How a Zeeman field on Se polarizes the rest of HSeCl

HSeCl lies in the yz plane, with z pointing from Se to Cl and H on the +y side. It has Se–H = 1.48 Å, Se–Cl = 2.21 Å and ∠HSeCl = 95°. Ĥ is the Coulomb Hamiltonian of 14 electrons (38 more are frozen) in 9 orbitals: 15a′² 16a′² 17a′² 18a′² 6a″² 19a′² 7a″² of Hartree–Fock (RHF) in cc-pVDZ, and the 2 virtual combinations closest to the STO-3G space. Its rounded integrals define a finite-basis problem, not the continuum one. Energies are in Eh, with totals counted from E(RHF) = −2859.888 Eh. The Fock levels are 15a′ −1.111 (81% on Cl), 16a′ −0.906 (67% on Se), 17a′ −0.571 (45% on Se), 18a′ −0.507 (59% on Cl), 6a″ −0.496 (81% on Cl), 19a′ −0.451 (73% on Cl), 7a″ −0.365 (80% on Se), 20a′ 0.110 (62% on Se) and 21a′ 0.305 (51% on H). Percentages are uncertified weights of orbitals on atoms and, below, of vectors in excitations i → a of the RHF determinant (only the largest are listed).

ψ is the lowest of 302 ¹A′ states (in Cs), with energy E₀. Let O_b be the valence spin S_z on atom b, in Löwdin-orthogonalized projections of the valence STO-3G functions. Adding −εO_a to Ĥ, where a is Se, changes ⟨O_b⟩ by εR_b to first order. Bound R_b, first when b is H. Bounds are rounded outwards. Widths are taken from the printed bounds; other table entries, intermediate steps and diagnostics use unrounded values.

As an exception, the self-response's ratio to the uncoupled one comes from the printed numbers. Its range is rounded outwards.

R_b = 2⟨f|K⁻¹|g⟩, where K = Ĥ − E₀, and f and g are O_aψ and O_bψ, both triplets. An untimed diagonalization, then verified, supplies ψ and the gap in K ⪰ Δ for each symmetry in which f has a part:
symmetry | states | lowest state | Δ | f consists of | ‖f‖ | ‖g‖ | ⟨f, g⟩
³A′ | 322 | 92% 19a′ → 20a′ | 0.215 | 26% 18a′ → 20a′ and 25% 17a′ → 21a′ | 0.5523 | 0.3906 | −0.1528

For any x and y, with residuals r = f − Kx and s = g − Ky, J = ⟨f, y⟩ + ⟨x, s⟩ is off by ⟨r|K⁻¹|s⟩. As ‖2K⁻¹ − 1/Δ‖ ≤ 1/Δ, R_b lies in 2J + (⟨r, s⟩ ± ‖r‖‖s‖)/Δ (Barnsley–Robinson). With x = y = 0 this is (−0.1528 ± 0.5523×0.3906)/0.215 ≈ [−1.72, 0.30]. Taking x = f/ω, with f's mean excitation energy ω = 0.382, and y likewise, gives −0.6924 + (−0.02112 ± 0.2573×0.1288)/0.215 ≈ [−0.95, −0.63]. Later rows make J stationary in larger spaces: the span of O_cψ over all atoms c, or excitations of the determinant. Widths are relative to the uncertified R_b = −0.746.
x and y | dimension | ms | 2J | centre shift | ± | R_b | relative width | R_a
x = y = 0 | 0 | 0.6 | 0 | −0.711 | 1.003 | [−1.72, 0.30] | 271% | [0.00, 2.84]
x ∝ f, y ∝ g | 1 | 0.6 | −0.692 | −0.098 | 0.154 | [−0.95, −0.63] | 43% | [1.59, 2.22]
span of all O_cψ | 2 | 0.9 | −0.693 | −0.088 | 0.154 | [−0.94, −0.62] | 43% | [1.63, 2.26]
singles | 10 | 1 | −0.682 | −0.187 | 0.297 | [−1.17, −0.57] | 80% | [1.66, 2.68]
up to doubles | 72 | 2 | −0.69 | −0.174 | 0.266 | [−1.13, −0.59] | 72% | [1.69, 2.60]
up to triples | 222 | 3 | −0.74606 | −0.00109 | 0.00185 | [−0.7490, −0.7452] | 0.51% | [1.8410, 1.8481]

The 2 vectors made from the correlated ψ give an interval 1.7 times narrower than the 72 excitations of the determinant.

For all atoms, beside the uncertified sum over uncoupled RHF orbitals:
b | bonds from Se | ⟨f, g⟩ | uncoupled | x ∝ f, y ∝ g | span of all O_cψ | up to triples | first of all the trial spaces to fix the sign
Se | 0 | 0.3050 | 0.604 | [1.59, 2.22] | [1.63, 2.26] | [1.8410, 1.8481] | x ∝ f, y ∝ g
Cl | 1 | −0.1521 | −0.340 | [−1.39, −0.87] | [−1.42, −0.91] | [−1.1003, −1.0945] | x ∝ f, y ∝ g
H | 1 | −0.1528 | −0.264 | [−0.95, −0.63] | [−0.94, −0.62] | [−0.7490, −0.7452] | x ∝ f, y ∝ g

The signs provably alternate with the number of bonds. By the best bounds on R_a, the self-response is 3.04 to 3.06 times the uncoupled one.